Temple's bound as a function of the coupling for a perturbed oscillator on the line

(a) A particle on the line has H = −d²/dx² + V with V = x² + gP and P = 2x⁴ − x³ + 4x (ħ²/2m = 1). E₀ is its lowest energy. Enclose E₀ by explicit functions of a small g ≥ 0.
(b) As in (a), with P = x⁴ − 2x³ + 2x.

Bounds are rounded outwards (lower ones down, upper ones up). Percentage gaps come from the rounded numbers as printed.

(a) At g = 0, φ = e^(−x²/2) has energy 1 and the next level is 3. As
  P + 2 = 2x⁴ − x³ + 4x + 2 = 2(x² − x/4 − 5/8)² + (19/8)(x + 27/38)² + 3/152 ≥ 0
the next level stays at or above 3 − 2g. Averaging over the normalized φ², x is Gaussian with mean 0 and variance 1/2, so ⟨x⟩ = 0, ⟨x²⟩ = 1/2, ⟨x³⟩ = 0, ⟨x⁴⟩ = 3/4, ⟨x⁵⟩ = 0, ⟨x⁶⟩ = 15/8, ⟨x⁷⟩ = 0, ⟨x⁸⟩ = 105/16, ⟨x⁹⟩ = 0, ⟨x¹⁰⟩ = 945/32, ⟨x¹¹⟩ = 0, ⟨x¹²⟩ = 10395/64, ⟨x¹³⟩ = 0, ⟨x¹⁴⟩ = 135135/128, ⟨x¹⁵⟩ = 0 and ⟨x¹⁶⟩ = 2027025/256. Then
  ⟨P⟩ = ⟨2x⁴ − x³ + 4x⟩ = 3/2
  ⟨P²⟩ = ⟨4x⁸ − 4x⁷ + x⁶ + 16x⁵ − 8x⁴ + 16x²⟩ = 105/4 + 15/8 − 6 + 8 = 241/8
so for g < 4/7, Temple's inequality puts E₀ between η = 1 + 3g/2 and η − (223/8)g²/(2 − 7g/2).

The state ψ = (1 + gh)φ with h = −x⁴/4 + x³/6 − 3x²/4 − 3x/2 + 9/16 has ⟨h⟩ = 0 and cancels the first order, leaving (H − η)ψ = g²Rφ with R = (P − 3/2)h = −x⁸/2 + 7x⁷/12 − 5x⁶/3 − 13x⁵/4 + 11x⁴/3 − 61x³/16 − 39x²/8 + 9x/2 − 27/32. Here
  ⟨h²⟩ = ⟨x⁸/16 − x⁷/12 + 29x⁶/72 + x⁵/2 − 7x⁴/32 + 39x³/16 + 45x²/32 − 27x/16 + 81/256⟩ = 105/256 + 145/192 − 21/128 + 45/64 + 81/256 = 97/48
  ⟨R⟩ = ⟨−x⁸/2 + 7x⁷/12 − 5x⁶/3 − 13x⁵/4 + 11x⁴/3 − 61x³/16 − 39x²/8 + 9x/2 − 27/32⟩ = −105/32 − 25/8 + 11/4 − 39/16 − 27/32 = −111/16
  ⟨hR⟩ = ⟨x¹²/8 − 11x¹¹/48 + 8x¹⁰/9 + 61x⁹/72 − 131x⁸/96 + 1967x⁷/288 + 85x⁶/48 − 205x⁵/32 + 1587x⁴/128 + 423x³/256 − 567x²/64 + 243x/64 − 243/512⟩ = 10395/512 + 105/4 − 4585/512 + 425/128 + 4761/512 − 567/128 − 243/512 = 725/16
  ⟨R²⟩ = ⟨x¹⁶/4 − 7x¹⁵/12 + 289x¹⁴/144 + 47x¹³/36 − 337x¹²/72 + 2725x¹¹/144 − 355x¹⁰/288 − 341x⁹/16 + 4361x⁸/72 − 2353x⁷/192 − 12199x⁶/256 + 2421x⁵/32 − 1071x⁴/64 − 9585x³/256 + 3645x²/128 − 243x/32 + 729/1024⟩ = 2027025/1024 + 4339335/2048 − 389235/512 − 37275/1024 + 152635/384 − 182985/2048 − 3213/256 + 3645/256 + 729/1024 = 693551/192
So the squared norm is N = 1 + 97g²/48, and the form of H − η is q = 725g³/16 − 111g²/16. With Δ = 2 − 7g/2, Temple's inequality reads (Δq − g⁴⟨R²⟩)/(ΔN − q) ≤ E₀ − η ≤ q/N while ΔN > q, that is
  (−111g²/8 + 3677g³/32 − 724001g⁴/192)/(2 − 7g/2 + 527g²/48 − 5029g³/96) ≤ E₀ − η ≤ (725g³/16 − 111g²/16)/(1 + 97g²/48)
Both sides start with the second-order term −111g²/16.

At three couplings, the last bounds on E₀ and their gap as a share of the second-order term are
g | lower | upper | numerical (uncertified) | size of that term | gap
1/83 | 1.017106 | 1.017145 | 1.017136 | 0.00101 | 3.9%
1/33 | 1.03876 | 1.04036 | 1.04005 | 0.00637 | 25%
1/17 | 1.0499 | 1.0736 | 1.0701 | 0.0240 | 99%

(b) At g = 0, φ = e^(−x²/2) has energy 1 and the next level is 3. As
  P + 11/16 = x⁴ − 2x³ + 2x + 11/16 = (x + 1/2)²[(x − 3/2)² + 1/2] ≥ 0
the next level stays at or above 3 − 11g/16. Averaging over the normalized φ², x is Gaussian with mean 0 and variance 1/2, so ⟨x⟩ = 0, ⟨x²⟩ = 1/2, ⟨x³⟩ = 0, ⟨x⁴⟩ = 3/4, ⟨x⁵⟩ = 0, ⟨x⁶⟩ = 15/8, ⟨x⁷⟩ = 0, ⟨x⁸⟩ = 105/16, ⟨x⁹⟩ = 0, ⟨x¹⁰⟩ = 945/32, ⟨x¹¹⟩ = 0, ⟨x¹²⟩ = 10395/64, ⟨x¹³⟩ = 0, ⟨x¹⁴⟩ = 135135/128, ⟨x¹⁵⟩ = 0 and ⟨x¹⁶⟩ = 2027025/256. Then
  ⟨P⟩ = ⟨x⁴ − 2x³ + 2x⟩ = 3/4
  ⟨P²⟩ = ⟨x⁸ − 4x⁷ + 4x⁶ + 4x⁵ − 8x⁴ + 4x²⟩ = 105/16 + 15/2 − 6 + 2 = 161/16
so for g < 32/23, Temple's inequality puts E₀ between η = 1 + 3g/4 and η − (19/2)g²/(2 − 23g/16).

The state ψ = (1 + gh)φ with h = −x⁴/8 + x³/3 − 3x²/8 + 9/32 has ⟨h⟩ = 0 and cancels the first order, leaving (H − η)ψ = g²Rφ with R = (P − 3/4)h = −x⁸/8 + 7x⁷/12 − 25x⁶/24 + x⁵/2 + 25x⁴/24 − 25x³/16 + 9x²/32 + 9x/16 − 27/128. Here
  ⟨h²⟩ = ⟨x⁸/64 − x⁷/12 + 59x⁶/288 − x⁵/4 + 9x⁴/128 + 3x³/16 − 27x²/128 + 81/1024⟩ = 105/1024 + 295/768 + 27/512 − 27/256 + 81/1024 = 197/384
  ⟨R⟩ = ⟨−x⁸/8 + 7x⁷/12 − 25x⁶/24 + x⁵/2 + 25x⁴/24 − 25x³/16 + 9x²/32 + 9x/16 − 27/128⟩ = −105/128 − 125/64 + 25/32 + 9/64 − 27/128 = −33/16
  ⟨hR⟩ = ⟨x¹²/64 − 11x¹¹/96 + 107x¹⁰/288 − 181x⁹/288 + 301x⁸/768 + 299x⁷/576 − 119x⁶/96 + 3x⁵/4 + 411x⁴/1024 − 369x³/512 + 81x²/512 + 81x/512 − 243/4096⟩ = 10395/4096 + 11235/1024 + 10535/4096 − 595/256 + 1233/4096 + 81/1024 − 243/4096 = 901/64
  ⟨R²⟩ = ⟨x¹⁶/64 − 7x¹⁵/48 + 173x¹⁴/288 − 193x¹³/144 + 811x¹²/576 + 325x¹¹/576 − 4393x¹⁰/1152 + 287x⁹/64 − 1633x⁸/4608 − 3373x⁷/768 + 2063x⁶/512 + 21x⁵/256 − 2169x⁴/1024 + 999x³/1024 + 405x²/2048 − 243x/1024 + 729/16384⟩ = 2027025/16384 + 2597595/4096 + 936705/4096 − 461265/4096 − 57155/24576 + 30945/4096 − 6507/4096 + 405/4096 + 729/16384 = 674117/768
So the squared norm is N = 1 + 197g²/384, and the form of H − η is q = 901g³/64 − 33g²/16. With Δ = 2 − 23g/16, Temple's inequality reads (Δq − g⁴⟨R²⟩)/(ΔN − q) ≤ E₀ − η ≤ q/N while ΔN > q, that is
  (−33g²/8 + 7967g³/256 − 2758637g⁴/3072)/(2 − 23g/16 + 593g²/192 − 91027g³/6144) ≤ E₀ − η ≤ (901g³/64 − 33g²/16)/(1 + 197g²/384)
Both sides start with the second-order term −33g²/16.

At three couplings, the last bounds on E₀ and their gap as a share of the second-order term are
g | lower | upper | numerical (uncertified) | size of that term | gap
1/75 | 1.0096527 | 1.0096668 | 1.0096631 | 0.000367 | 3.8%
1/30 | 1.02267 | 1.02324 | 1.02311 | 0.00229 | 25%
1/15 | 1.0359 | 1.0451 | 1.0435 | 0.00917 | 100%